Density-matrix bounds for HCAsH as As–C–H1 bends, (5e, 4o)

The model geometry is planar Cs, with these bond lengths in Å: C–As 1.75; C–H1 1.09; As–H2 1.54. Angles: H1–C–As 139°, H2–As–C 96°. Dihedral: H1–C–As–H2 180°. From there the angle As–C–H1 is set to θ = 90°, 105°, 120°, 135°, 150°, 165° and 180°, the two arms turning rigidly in the molecular plane. At each point H is the Coulomb Hamiltonian of 5 electrons in the 4 natural orbitals of a ²A′ CASSCF/def2-SVP solution, with 18 inner orbitals (14 a′, 4 a″) kept full. This finite model is defined by its integrals in double precision, and its lower bounds say nothing about the continuum.

Orbitals at 135° (Cs labels; main atomic weights):
1 (a′): on As; As 4p 54%, As 4s 25%
2 (a″): π(C–As); As 4p 53%, C 2p 46%
3 (a′): on C; C 2p 80%, C 2s 11%
4 (a″): π*(C–As); C 2p 53%, As 4p 47%

E(θ) is H's lowest doublet eigenvalue, in millihartree (mEh) from −2272.805 hartree. The correlation energy will mean its depth below Φ, the high-spin determinant of these orbitals with most weight in that state. How do the lower bounds hold up along this path, and what do they prove about its shape?

Energy bounds are rounded outwards (lower ones down, upper ones up). The gaps and percentages that follow come from the printed numbers, and are rounded up where marked ≤.

⟨H⟩ is linear in the one- and two-electron density matrices (the moments), so its minimum under conditions that every state obeys is a lower bound, here certified in interval arithmetic. The minimizing moments are called the optimum. With annihilators a, occupations n = a†a and their total N, ⟨B†B⟩ ≥ 0 for any linear combination B of monomials aa (D), a†a† (Q) or a†a (G). For aaa (T1) or a†aa (T2), the three-electron terms cancel in ⟨B†B + BB†⟩ ≥ 0. With S_z = S = 1/2, the sum rules are ⟨X(N↑ − 3)⟩ = ⟨X(N↓ − 2)⟩ = ⟨XS₊⟩ = 0 for X = 1 or a†a.

Full CI gives the trial state Ψ (²A′), which is numerically exact, so the gaps below are the lower bounds' own slack.
θ | natural occupations | weight of Φ | correlation energy | E ≤
90° | 1.98 1.84 1.01 0.16 | 0.90 | 45.2 | −3.114
105° | 1.98 1.84 1.01 0.16 | 0.90 | 43.8 | −26.619
120° | 1.99 1.84 1.01 0.16 | 0.90 | 42.4 | −38.269
135° | 1.99 1.85 1.01 0.16 | 0.91 | 40.9 | −41.279
150° | 1.99 1.85 1.01 0.15 | 0.91 | 39.4 | −38.745
165° | 1.99 1.85 1.01 0.15 | 0.91 | 38.1 | −34.342
180° | 1.99 1.85 1.00 0.15 | 0.91 | 37.1 | −32.006

Lower bounds, with each gap as a share of the correlation energy:
θ | DQ | DQG | DQG+T1 | DQG+T1+T2
90° | −35.0 (71%) | −3.374 (0.58%) | −3.115 (≤ 0.0023%) | −3.115 (≤ 0.0023%)
105° | −55.9 (67%) | −26.831 (0.48%) | −26.620 (≤ 0.0023%) | −26.620 (≤ 0.0023%)
120° | −65.2 (64%) | −38.445 (0.42%) | −38.270 (≤ 0.0024%) | −38.270 (≤ 0.0024%)
135° | −66.3 (61%) | −41.429 (0.37%) | −41.280 (≤ 0.0025%) | −41.280 (≤ 0.0025%)
150° | −62.3 (60%) | −38.877 (0.34%) | −38.746 (≤ 0.0026%) | −38.746 (≤ 0.0026%)
165° | −57.1 (60%) | −34.459 (0.31%) | −34.343 (≤ 0.0027%) | −34.343 (≤ 0.0027%)
180° | −54.7 (61%) | −32.110 (0.28%) | −32.007 (≤ 0.0027%) | −32.007 (≤ 0.0027%)
mean seconds | 0.03 | 0.07 | 0.08 | 0.2

Next is the DQG optimum, uncertified. An eigenvalue is the least value of a condition's mean square over B with coefficients of norm 1 (– if above −10⁻⁵).
θ | DQG gap | largest difference from Ψ's occupations | T1 eigenvalue | T2 eigenvalue | gap closed by T1
90° | 0.260 | 0.0019 | −0.0018 | −0.0020 | 99.6%
105° | 0.212 | 0.0016 | −0.0015 | −0.0017 | 99.5%
120° | 0.176 | 0.0014 | −0.0013 | −0.0015 | 99.4%
135° | 0.150 | 0.0012 | −0.0011 | −0.0013 | 99.3%
150° | 0.132 | 0.0011 | −0.0010 | −0.0012 | 99.2%
165° | 0.117 | 0.0009 | −0.00088 | −0.0010 | 99.1%
180° | 0.104 | 0.0009 | −0.00076 | −0.00085 | 99.0%

At 90°, where the DQG gap is largest in mEh, Ψ has the leading weights |2210⟩ 0.898, |2012⟩ 0.056, |2111⟩ 0.029 (digits are occupations of that point's natural orbitals, in order). The DQG optimum violates T1, for example on orbitals 1 [nonbonding], 2 [π(C–As)], 3 [on C] and 4 [π*(C–As)]. Take B₁ = a₂↓a₂↑a₁↓, B₂ = a₄↑a₃↓a₂↓ and B₃ = a₄↓a₃↓a₂↑ (braces are anticommutators).
rounded mean of | Ψ | DQG
{B₁†, B₁} = n₁↓n₂↑n₂↓ + (1−n₁↓)(1−n₂↑)(1−n₂↓) = 1 − n₁↓ − n₂↑ − n₂↓ + n₁↓n₂↑ + n₁↓n₂↓ + n₂↑n₂↓ | 0.8988 | 0.8990
{B₂†, B₂} = n₂↓n₃↓n₄↑ + (1−n₂↓)(1−n₃↓)(1−n₄↑) | 0.0129 | 0.0134
{B₃†, B₃} = n₂↑n₃↓n₄↓ + (1−n₂↑)(1−n₃↓)(1−n₄↓) | 0.0083 | 0.0085
{B₁†, B₂} = [n₂↓ + (1−n₂↓)]a†₁↓a†₂↑a₄↑a₃↓ = a†₁↓a†₂↑a₄↑a₃↓ | 0.0915 | 0.0963
{B₁†, B₃} = −[n₂↑ + (1−n₂↑)]a†₁↓a†₂↓a₄↓a₃↓ = −a†₁↓a†₂↓a₄↓a₃↓ | −0.0468 | −0.0536
{B₂†, B₃} = [n₃↓ + (1−n₃↓)]a†₂↓a†₄↑a₄↓a₂↑ = a†₂↓a†₄↑a₄↓a₂↑ | −0.0002 | −0.0007
For B = B₁ − 6B₂ + 5B₃, the last column gives ⟨B†B + BB†⟩ = 0.8990 + 36×0.0134 + 25×0.0085 − 12×0.0963 − 10×0.0536 + 60×0.0007 = −0.0557, against 0.0167 in Ψ. Alone, this 3×3 block gives E ≥ −3.199, closing 67% of the gap.

At 135°, Ψ has the leading weights |2210⟩ 0.905, |2012⟩ 0.060, |2111⟩ 0.024. The DQG optimum violates T1, for example on orbitals 1 [on As], 2 [π(C–As)], 3 [on C] and 4 [π*(C–As)]. Take B₁ = a₂↓a₂↑a₁↓, B₂ = a₄↑a₃↓a₂↓ and B₃ = a₄↓a₃↓a₂↑.
rounded mean of | Ψ | DQG
{B₁†, B₁} = n₁↓n₂↑n₂↓ + (1−n₁↓)(1−n₂↑)(1−n₂↓) = 1 − n₁↓ − n₂↑ − n₂↓ + n₁↓n₂↑ + n₁↓n₂↓ + n₂↑n₂↓ | 0.9061 | 0.9064
{B₂†, B₂} = n₂↓n₃↓n₄↑ + (1−n₂↓)(1−n₃↓)(1−n₄↑) | 0.0087 | 0.0089
{B₃†, B₃} = n₂↑n₃↓n₄↓ + (1−n₂↑)(1−n₃↓)(1−n₄↓) | 0.0061 | 0.0061
{B₁†, B₂} = [n₂↓ + (1−n₂↓)]a†₁↓a†₂↑a₄↑a₃↓ = a†₁↓a†₂↑a₄↑a₃↓ | −0.0697 | −0.0732
{B₁†, B₃} = −[n₂↑ + (1−n₂↑)]a†₁↓a†₂↓a₄↓a₃↓ = −a†₁↓a†₂↓a₄↓a₃↓ | 0.0380 | 0.0428
{B₂†, B₃} = [n₃↓ + (1−n₃↓)]a†₂↓a†₄↑a₄↓a₂↑ = a†₂↓a†₄↑a₄↓a₂↑ | 0.0009 | 0.0006
For B = B₁ + 8B₂ − 7B₃, the last column gives ⟨B†B + BB†⟩ = 0.9064 + 64×0.0089 + 49×0.0061 − 16×0.0732 − 14×0.0428 − 112×0.0006 = −0.0627, against 0.0138 in Ψ. Alone, this 3×3 block gives E ≥ −41.328, closing 67% of the gap.

At 180°, Ψ has the leading weights |2210⟩ 0.913, |2012⟩ 0.064, |2111⟩ 0.017. The DQG optimum violates T1, for example on orbitals 1 [on As], 2 [π(C–As)], 3 [C 2p] and 4 [π*(C–As)]. Take B₁ = a₂↓a₂↑a₁↓, B₂ = a₄↑a₃↓a₂↓ and B₃ = a₄↓a₃↓a₂↑.
rounded mean of | Ψ | DQG
{B₁†, B₁} = n₁↓n₂↑n₂↓ + (1−n₁↓)(1−n₂↑)(1−n₂↓) = 1 − n₁↓ − n₂↑ − n₂↓ + n₁↓n₂↑ + n₁↓n₂↓ + n₂↑n₂↓ | 0.91378 | 0.91392
{B₂†, B₂} = n₂↓n₃↓n₄↑ + (1−n₂↓)(1−n₃↓)(1−n₄↑) | 0.00547 | 0.00560
{B₃†, B₃} = n₂↑n₃↓n₄↓ + (1−n₂↑)(1−n₃↓)(1−n₄↓) | 0.00430 | 0.00430
{B₁†, B₂} = [n₂↓ + (1−n₂↓)]a†₁↓a†₂↑a₄↑a₃↓ = a†₁↓a†₂↑a₄↑a₃↓ | −0.05210 | −0.05526
{B₁†, B₃} = −[n₂↑ + (1−n₂↑)]a†₁↓a†₂↓a₄↓a₃↓ = −a†₁↓a†₂↓a₄↓a₃↓ | 0.03286 | 0.03678
{B₂†, B₃} = [n₃↓ + (1−n₃↓)]a†₂↓a†₄↑a₄↓a₂↑ = a†₂↓a†₄↑a₄↓a₂↑ | 0.00092 | 0.00070
For B = B₁ + 9B₂ − 8B₃, the last column gives ⟨B†B + BB†⟩ = 0.91392 + 81×0.00560 + 64×0.00430 − 18×0.05526 − 16×0.03678 − 144×0.00070 = −0.04124, against 0.03601 in Ψ. Alone, this 3×3 block gives E ≥ −32.043, closing 64% of the gap.

One point's lower bound and another's upper bound enclose E(180°) − E(135°), which the trial energies put at 9.273.
conditions | at least | at most | width over that
DQG | −32.110 − (−41.279) = 9.169 | −32.006 − (−41.429) = 9.423 | 2.7%
DQG+T1 | −32.007 − (−41.279) = 9.272 | −32.006 − (−41.280) = 9.274 | 0.022%
DQG+T1+T2 | −32.007 − (−41.279) = 9.272 | −32.006 − (−41.280) = 9.274 | 0.022%
DQG proves that 135° is the lowest of these points in this orbital space, whereas DQ cannot rule out 105°, 120°, 150°, 165° or 180°.